Weighted clusters for a compass-type model on the triangle-decorated simple cubic lattice, K = (−1, −1)

Spins 1/2 with Pauli matrices σ = (X, Y, Z) sit on the infinite simple cubic lattice with an extra site joined to both ends of every bond. Its 3D cell has four sites (A, B1 to B3), and A(1,0,0) is A shifted by (1,0,0) cells. Each cell's nine bonds form two symmetry classes:
class 1, K₁ = −1: x-bonds A–A(1,0,0), A–A(0,1,0), A–A(0,0,1) (original bonds, making a connected net)
class 2, K₂ = −1: y-bonds A–B1, A–B2, A–B3; z-bonds A–B1(0,0,−1), A–B2(1,0,0), A–B3(0,1,0) (making a connected net)
H = Σ K σᵞᵢσᵞⱼ counts each bond once. Here γ is the bond's own axis. Bound the ground-state energy per site, e.

Bounds are rounded outwards (lower ones down, upper ones up), and a tiny safety margin can shift even round values. Gaps and percentages come from the printed numbers.

Let k₁, k₂ be the means of ⟨σᵞσᵞ⟩ over each class. Then e = −0.75 k₁ − 1.5 k₂. A symmetry that permutes the bonds' axes permutes X, Y and Z with them, by a rotation that includes time reversal if the permutation is odd. A site's half of its bonds splits by axis into anticommuting sums, with norms (3, 1.5, 1.5) at A and (0.5, 0.5) at B1. Their squares add, so e ≥ −(1/4)√(3² + 1.5² + 1.5²) − (3/4)√(0.5² + 0.5²) ≥ −1.4489.

Any state bounds e from above. These repeat a unit along the given cell vectors, perhaps with commuting or disjoint gates on top, so that interval arithmetic can evaluate them on the infinite lattice.
optimized unit | repeated by | e ≤
four unentangled spins | (1,0,0) (0,1,0) (0,0,1) | −0.9375 + 10⁻⁶
four spins with 9 commuting gates exp(−iθSᶻSᶻ), one a bond, in local axes | (1,0,0) (0,1,0) (0,0,1) | −0.9978
one 16-site cluster | (1,0,0) (0,2,0) (0,0,2) | −0.9921
one 16-site cluster joined by three 4-site gates | (1,0,0) (0,2,0) (0,0,2) | −1.0101

For Anderson's cluster bound, spread one cell's total couplings, −3 for k₁ and −6 for k₂, over the matching terms in a cluster, to make an operator W. Averaged over its symmetry copies, ⟨W⟩ = 4e in the ground state, so e ≥ λ/4 for its lowest eigenvalue λ. The weights can be tuned, and other terms added with weights that cancel over equivalent places, since neither changes that average. These are six of 49 clusters tried with tuned weights, each the best trade-off of bound and simplicity in its size range, except III, picked as a weaker contrast:
I, A with four of its twelve neighbours: A, B2, A(−1,0,0), B2(1,0,0), A(1,0,0)
II, B1 with its two neighbours and four further sites: B1, A, A(0,0,1), B1(0,0,1), B1(0,0,−1), A(0,0,−1), A(0,0,2)
III, a class-2 bond with five of its eleven neighbours: A, B1, A(0,0,1), B2, B3, A(−1,0,0), A(0,−1,0)
IV, a triangle with six of its 20 neighbours: A, B1, A(0,0,1), B2, A(−1,0,0), A(−1,0,1), B2(0,0,1), B2(1,0,0), A(1,0,0)
V, a triangle with eight of its 20 neighbours: A, B1, A(0,0,1), B2, A(−1,0,0), A(−1,0,1), B2(0,0,1), B2(1,0,0), A(1,0,0), A(1,0,1), B2(1,0,1)
VI, a triangle with nine of its 20 neighbours: A, B1, A(0,0,1), B2, A(−1,0,0), A(−1,0,1), B2(0,0,1), B2(1,0,0), A(1,0,0), A(1,0,1), B2(1,0,1), B3(0,0,1)

The table has certified lower bounds on e, with the number of free weights in brackets. The gap is from a row's best bound to the best trial state's energy, relative to that energy's magnitude, 1.0101.
cluster | sites | bonds by class | equal weights | tuned weights | added pair terms | added four-site terms | gap | seconds
I | 5 | 2+4 | −1.2381 | −1.2007 (1) | −1.2007 (4) | none free | 19% | <0.1
II | 7 | 3+6 | −1.2084 | −1.1667 (3) | −1.1667 (14) | −1.1627 (64) | 15% | 0.6
III | 7 | 3+6 | −1.2991 | −1.2991 (1) | −1.2991 (5) | none free | 29% | 0.2
IV | 9 | 5+8 | −1.2303 | −1.1550 (11) | −1.1524 (72) | not run | 14% | 2
V | 11 | 7+10 | −1.2101 | −1.1341 (7) | −1.1341 (42) | not run | 12% | 5
VI | 12 | 7+11 | −1.2074 | −1.1284 (16) | not run | not run | 12% | 7
On VI, tuned weights close 40% of the gap from −1.2074. The 5 sites of I beat the 7 of III by 0.0984.

Number the sites of VI from 1 to 12. Each row's terms share its weight evenly.
for | terms | equal weight | mean in a ground state of that W | tuned weight
k₁ | 1–3 | −3/7 | 0.407 | −1.45
k₁ | 1–5 | −3/7 | 0.513 | −0.46
k₁ | 1–9 | −3/7 | 0.489 | −0.4
k₁ | 3–6 | −3/7 | 0.463 | −0.51
k₁ | 3–10 | −3/7 | 0.439 | −0.44
k₁ | 5–6 | −3/7 | 0.729 | 0.15
k₁ | 9–10 | −3/7 | 0.590 | 0.11
k₂ | 1–2 | −6/11 | 0.633 | −0.92
k₂ | 1–4 | −6/11 | 0.589 | −0.56
k₂ | 1–8 | −6/11 | 0.332 | −1.04
k₂ | 2–3 | −6/11 | 0.403 | −0.97
k₂ | 3–7 | −6/11 | 0.572 | −0.8
k₂ | 3–11 | −6/11 | 0.400 | −0.62
k₂ | 3–12 | −6/11 | 0.655 | −0.46
k₂ | 4–5 | −6/11 | 0.526 | −0.14
k₂ | 6–7 | −6/11 | 0.540 | −0.23
k₂ | 8–9 | −6/11 | 0.681 | −0.1
k₂ | 10–11 | −6/11 | 0.670 | −0.16
Equal weights let k₂ be 0.332 on 1–8 but 0.681 on the equivalent 8–9. Tuning gives these two terms the weights −1.0 and −0.10, and both means become 0.483 in a mixture of the tuned W's lowest states. With these rounded weights, interval Cholesky factorization proves W ≥ −4.5136, so e ≥ −1.1284.

So −1.1284 ≤ e ≤ −1.0101, which is 0.0726 to 0.1909 below the unentangled state's −0.9375.
uncertified mean | optimum of cluster VI | best trial state | difference × coefficient in e
k₁ | 0.5393 | 0.6687 | −0.0971
k₂ | 0.4826 | 0.3391 | 0.2153
The last column adds up to 0.1182, which differs from cluster VI's gap of 0.1183 owing to rounding.

Retuning cluster V, without added terms, at other values of K₂ gives these bounds, beside its uncertified means:
K₂ | e ≥ | k₁ | k₂
−1.75 | −1.7644 | 0.25 | 0.60
−1.5 | −1.5425 | 0.31 | 0.58
−1.25 | −1.3300 | 0.40 | 0.55
−0.75 | −0.9667 | 0.70 | 0.39
−0.5 | −0.8430 | 0.86 | 0.26
0 | −0.7501 | 1.00 | 0.00
Used as a trial state at another K₂, the original ground state has energy e + (1.5 k₂)(K₂ + 1), which can't be below that row's bound. Since e ≤ −1.0101, K₂ = −0.5 gives k₂ ≥ (−0.8430 + 1.0101)/0.75 ≥ 0.222 and K₂ = −1.75 gives k₂ ≤ (−1.7644 + 1.0101)/(−1.125) ≤ 0.671.